Order of two Bloch levels at Γ in a tetragonal lattice with space group P4/mnc

A particle in the infinite continuum has H = −∇² + V, with

V = 0.3 C₁ − 0.2 C₂ − 0.3 C₃
C₁ = cos x cos z + cos y cos z
C₂ = sin 2x sin y − sin x sin 2y
C₃ = cos 2x cos y cos z + cos x cos 2y cos z

The coordinates are the phases bᵢ·r of the cell's reciprocal basis, so ∇² = ∂x² + ∂y² + 0.75∂z², with energies in units of ħ²b₁²/2m. Reciprocal vectors G = (h, j, l) have integer entries, and |G|² = h² + j² + 0.75l².

At Bloch vector k = (0, 0, 0), sector A is odd under (x, y, z) → (−x + π, y + π, z + π), (−y + π, −x + π, z + π) and (x, y, −z). Sector B is even under (x, y, −z), and odd under (−y + π, −x + π, z + π) and (−x + π, y + π, z + π). Bound their lowest levels, E_A and E_B, and Δ = E_B − E_A.

Bounds are rounded outwards (lower ones down, upper ones up), and each term in a sum's upper bound is rounded up. Percentages, and bounds on Δ for this V, come from the printed numbers.

Term by term V ≥ −(0.3×2 + 0.2×2 + 0.3×2) = −1.6, and subdividing the cell proves V ≥ v = −0.699.

Sector A has symmetrized waves of kinetic energy 0.75, 2.75, 4, …, of which four are needed.

function | kinetic energy t | mean square
f₁ = sin z | 0.75 | 1/2
f₂ = cos x sin 2z + cos y sin 2z | 4 | 1/2
f₃ = sin 2x sin y sin z − sin x sin 2y sin z | 5.75 | 1/4
f₄ = cos 2x cos y sin 2z + cos x cos 2y sin 2z | 8 | 1/4

C₁f₁ = (1/2) f₂
C₂f₁ = f₃
C₃f₁ = (1/2) f₄
Vf₁ = 0.15 f₂ − 0.2 f₃ − 0.15 f₄

So f₁ has energy θ = 0.75, and squared couplings (after normalization) w₂ = 0.15² = 0.0225, w₃ = 0.2²/2 = 0.02 and w₄ = 0.15²/2 = 0.01125. Orthogonal to f₁, H ≥ t + v ≥ 2.75 − 0.699 = 2.051. By the Schur complement, any E below 2.051 with Σ w/(t + v − E) ≤ θ − E is a lower bound. At E = 0.734 the sum is 0.0225/2.567 + 0.02/4.317 + 0.01125/6.567 ≤ 0.0088 + 0.0047 + 0.0018 = 0.0153, and θ − E = 0.016, so E_A ≥ 0.734. Temple's inequality, with variance Σw = 0.05375 and the second level at least 2.051, gives 0.75 − 0.05375/1.301 ≥ 0.708. V averages 0 in f₂, so f₁ + u f₂ has energy (0.75 + 0.3 u + 4 u²)/(1 + u²), and u = −0.046 gives E_A ≤ 0.744.

Sector B starts at t = 0.75, 1, 2.75, …, of which six are needed.

function | t | mean square
g₁ = cos z | 0.75 | 1/2
g₂ = cos x + cos y | 1 | 1
g₃ = cos x cos 2z + cos y cos 2z | 4 | 1/2
g₄ = cos 2x cos y + cos x cos 2y | 5 | 1/2
g₅ = sin 2x sin y cos z − sin x sin 2y cos z | 5.75 | 1/4
g₆ = cos 2x cos y cos 2z + cos x cos 2y cos 2z | 8 | 1/4

C₁g₁ = (1/2) g₂ + (1/2) g₃
C₂g₁ = g₅
C₃g₁ = (1/2) g₄ + (1/2) g₆
Vg₁ = 0.15 g₂ + 0.15 g₃ − 0.15 g₄ − 0.2 g₅ − 0.15 g₆

Here θ = 0.75, and w₂ = 0.15²×2 = 0.045, w₃ = 0.15² = 0.0225, w₄ = 0.15² = 0.0225, w₅ = 0.2²/2 = 0.02 and w₆ = 0.15²/2 = 0.01125. E must stay below 1 − 0.699 = 0.301. At E = 0.21 the sum is 0.045/0.091 + 0.0225/3.091 + 0.0225/4.091 + 0.02/4.841 + 0.01125/7.091 ≤ 0.495 + 0.008 + 0.006 + 0.005 + 0.002 = 0.516, and θ − E = 0.54, so E_B ≥ 0.21. Temple fails, as 0.301 ≤ θ. V averages 0 in g₂, so g₁ + u g₂ has energy (0.75 + 0.6 u + 2 u²)/(1 + 2 u²), and u = −0.4 gives E_B ≤ 0.63.

So far −0.534 ≤ Δ ≤ −0.104, which already puts B lower. Now let P project on a sector's n functions of least kinetic energy, listed above or not. Ritz's upper bound ignores the rest. Schur's lower bound keeps the couplings to them, but lowers V to −0.699 among them. Aronszajn's lowers W = V + 0.699 ≥ 0 to WP(PWP)⁻¹PW, and also bounds the second level, which Temple's inequality needs.

sector | n | Ritz (upper) | Schur | Aronszajn | Temple | (upper − best lower)/splitting | time
A | 1 | 0.750 | 0.734 | 0.735 | 0.708 | 12% | 4 ms
A | 3 | 0.7431 | 0.7367 | 0.7368 | 0.7274 | 5.1% | 4 ms
A | 7 | 0.737551 | 0.737535 | 0.737536 | 0.737472 | 0.012% | 4 ms
A | 16 | 0.7375396 | 0.7375366 | 0.7375367 | 0.7375183 | 0.0023% | 5 ms
A | 36 | 0.73753685 | 0.73753682 | 0.73753682 | 0.73753667 | 2.4×10⁻⁵% | 8 ms
B | 1 | 0.75 | 0.21 | 0.27 | −0.96 | 388% | 4 ms
B | 3 | 0.628 | 0.611 | 0.611 | 0.498 | 14% | 4 ms
B | 7 | 0.6157 | 0.6135 | 0.6136 | 0.5851 | 1.7% | 5 ms
B | 16 | 0.6137614 | 0.6137515 | 0.6137516 | 0.6134984 | 0.0079% | 6 ms
B | 36 | 0.61375223 | 0.61375202 | 0.61375202 | 0.61374276 | 0.00017% | 8 ms

Hence −0.12378483 ≤ Δ ≤ −0.12378459, and B is lower. Among all the levels at this k (uncertified), E_A is band 3 and E_B is band 2.

First-order perturbation theory gives Δ = 0, missing the splitting. Second order gives 0.75 − 0.0225/3.25 − 0.02/5 − 0.01125/7.25 ≈ 0.7375252 for A, which is provably too low, by about 0.0094% of |Δ|. For B it gives 0.75 − 0.045/0.25 − 0.0225/3.25 − 0.0225/4.25 − 0.02/5 − 0.01125/7.25 ≈ 0.5522311, which is provably too low, by about 50% of |Δ|.

With λV in place of V, the two unrounded second-order sums predict Δ ≈ −0.1853 λ².

λ | predicted | certified Δ
−1 | −0.185 | [−0.124, −0.123]
0.25 | −0.0116 | [−0.0111, −0.0110]
0.5 | −0.0463 | [−0.0400, −0.0399]
1 | −0.185 | [−0.124, −0.123]
2 | −0.741 | [−0.322, −0.321]
4 | −2.96 | [−0.726, −0.725]